Bose–Hubbard model on the star lattice at filling 2

Each site of the infinite star lattice (the 3.12.12 tiling, whose triangles are joined by link bonds) holds any number of bosons, n = b†b. A site has 2 triangle bonds and 1 link bond.
H = −Σ_triangle K_ij − ¼ Σ_link K_ij + Σ u_i, with K_ij = b_i†b_j + h.c. and u = (3/2)n(n − 1).
Bound e, the lowest energy per site at mean density ⟨n⟩ = 2.

Bounds and percentage ranges are rounded outwards (lower ends down, upper ends up). Gaps and other percentages come from the printed numbers.

Anderson's bound writes H as a sum of overlapping cluster Hamiltonians h, each at least its lowest level. A chemical potential handles the density: replacing u by v = u − 2n shifts e by −4. Each h conserves N = Σ n, so small N can be diagonalized (levels at or near the minimum are rounded down, to certified floors). For the tail of large N, h is bounded by a sum of one-site floors, since ±K_ij ≤ n_i + n_j.
A triangle bond has h = −K₁₂ + (4/9)(v₁ + v₂). On |2, 2⟩, |3, 1⟩, |4, 0⟩ (symmetrized) it is [−8/9, −2√3, 0; −2√3, 4/9, −2; 0, −2, 40/9]. For N = 0…5 the lowest levels are 0, −1.889, −3.219, −3.906, −3.951, −3.344. For whole n the floor is (2/3)n² − (23/9)n ≥ n − 14/3 on each end, so h ≥ N − 28/3, which is at least −3.3334 from N = 6 on.
A link bond has 1/4 times the h of a triangle bond.
So e ≥ 4 − 3.951 + 1/2 × (−0.9878) ≥ −0.445.

Trial states bound e from above. The best Gutzwiller product of one-site states that was found has probabilities P(0), P(1), … ≈ 0.026, 0.256, 0.456, 0.220, 0.039, 0.003, <0.001, … with |⟨b⟩| = 1.32. From its unrounded amplitudes, on-site energy 4.1448 and hopping −3.9436 give e ≤ 0.202. Products of clusters of 2 sites, holding 1/3 of the triangle bonds and 1/3 of the link bonds, give 0.165. Those of 3 sites, holding all the triangle bonds, give 0.011.

In the table, a cluster's bonds first have equal weights within a class, each with its share of its ends. Then each u, n and bond gets its own weight. The chemical potential is optimized for every entry. Sectors up to the listed N (lower for a row's smaller clusters) are certified one by one, on symmetric states, which hold the lowest level by Perron–Frobenius. A star is all the bonds at one site. A double star is a bond and every bond that touches it. A star's rim is the bonds among its tips. 'With all neighbours' adds every adjacent site, and all bonds among them. An asterisk means that the tail's floor is reached, so a higher N could do better. Gaps from the reweighted bounds to 0.011 are relative to T = 4.02, the size of the hopping energy in the cluster product.
clusters | sites | N ≤ | states in the largest sector | e ≥ (equal) | e ≥ (reweighted) | gap | seconds
bonds | 2, 2 | 24 | 13 | −0.445 | −0.445 | 11% | 0.3
triangles + link bonds | 3, 2 | 10 | 14 | −0.232 | −0.229 | 6.0% | 0.1
stars | 4 | 26 | 1925 | −0.124 | −0.107* | 2.9% | 4
stars with their rims | 4 | 26 | 1925 | −0.116 | −0.099* | 2.7% | 3
double stars | 5, 6 | 22 | 12215 | −0.085 | −0.066 | 1.9% | 6
triangles with all neighbours | 6 | 28 | 40176 | −0.065 | −0.063 | 1.8% | 21
bonds with all neighbours | 5, 6 | 22 | 12215 | −0.086 | −0.064 | 1.9% | 5

Once averaged over the lattice's symmetries, a state has the same ⟨n⟩, ⟨u⟩ and ⟨K⟩ throughout each class, and reweighting exploits that. The optimum of the equally weighted triangles with all neighbours has these uncertified averages:
part | averages | its best share of the class's u or K
α: 3 sites of degree 3 | ⟨n⟩ = 2.00, ⟨u⟩ = 4.00 | 0.97
β: 3 sites of degree 1 | ⟨n⟩ = 2.00, ⟨u⟩ = 3.80 | 0.03
3 triangle bonds α–α | ⟨K⟩ = 3.66 | 1.00
3 link bonds α–β | ⟨K⟩ = 3.16 | 1.00
After reweighting, ⟨u⟩ = 4.00 on sites, ⟨K⟩ = 3.65 on triangle bonds and ⟨K⟩ = 3.24 on link bonds. Leaving the weights of n or of u unoptimized gives −0.064 or −0.065. With all weights free, also making equivalent sites agree on every P(n) up to n = 5 adds nothing visible. At the reweighted optimum (−0.063) the 6-site cluster has N = 12, and P(n) ≈ 0.020, 0.241, 0.490, 0.220, 0.028, 0.001, <0.001, … on a site of degree 3, against 0.021, 0.244, 0.482, 0.221, 0.030, 0.002, <0.001, … in the cluster product. Thus −0.063 ≤ e ≤ 0.011, and the Gutzwiller bound is too high by 4.7% to 6.6% of T.

With the hopping scaled by s, using reweighted stars with their rims:
s | e ≥ | Gutzwiller e ≤ | its largest |⟨b⟩|
1/4 | 2.667 | 2.825 | 1.03
1/2 | 1.854 | 2.068 | 1.23
3/4 | 0.904 | 1.166 | 1.29
5/4 | −1.132 | −0.800 | 1.34
3/2 | −2.185 (limited by the tail) | −1.826 | 1.36
2 | −4.327 (limited by the tail) | −3.926 | 1.37
As e is concave in s, the true hopping energy at s = 1 is at least (−4.327 − 0.011)/1 = −4.338 and at most (0.011 − 1.854)/0.5 = −3.686.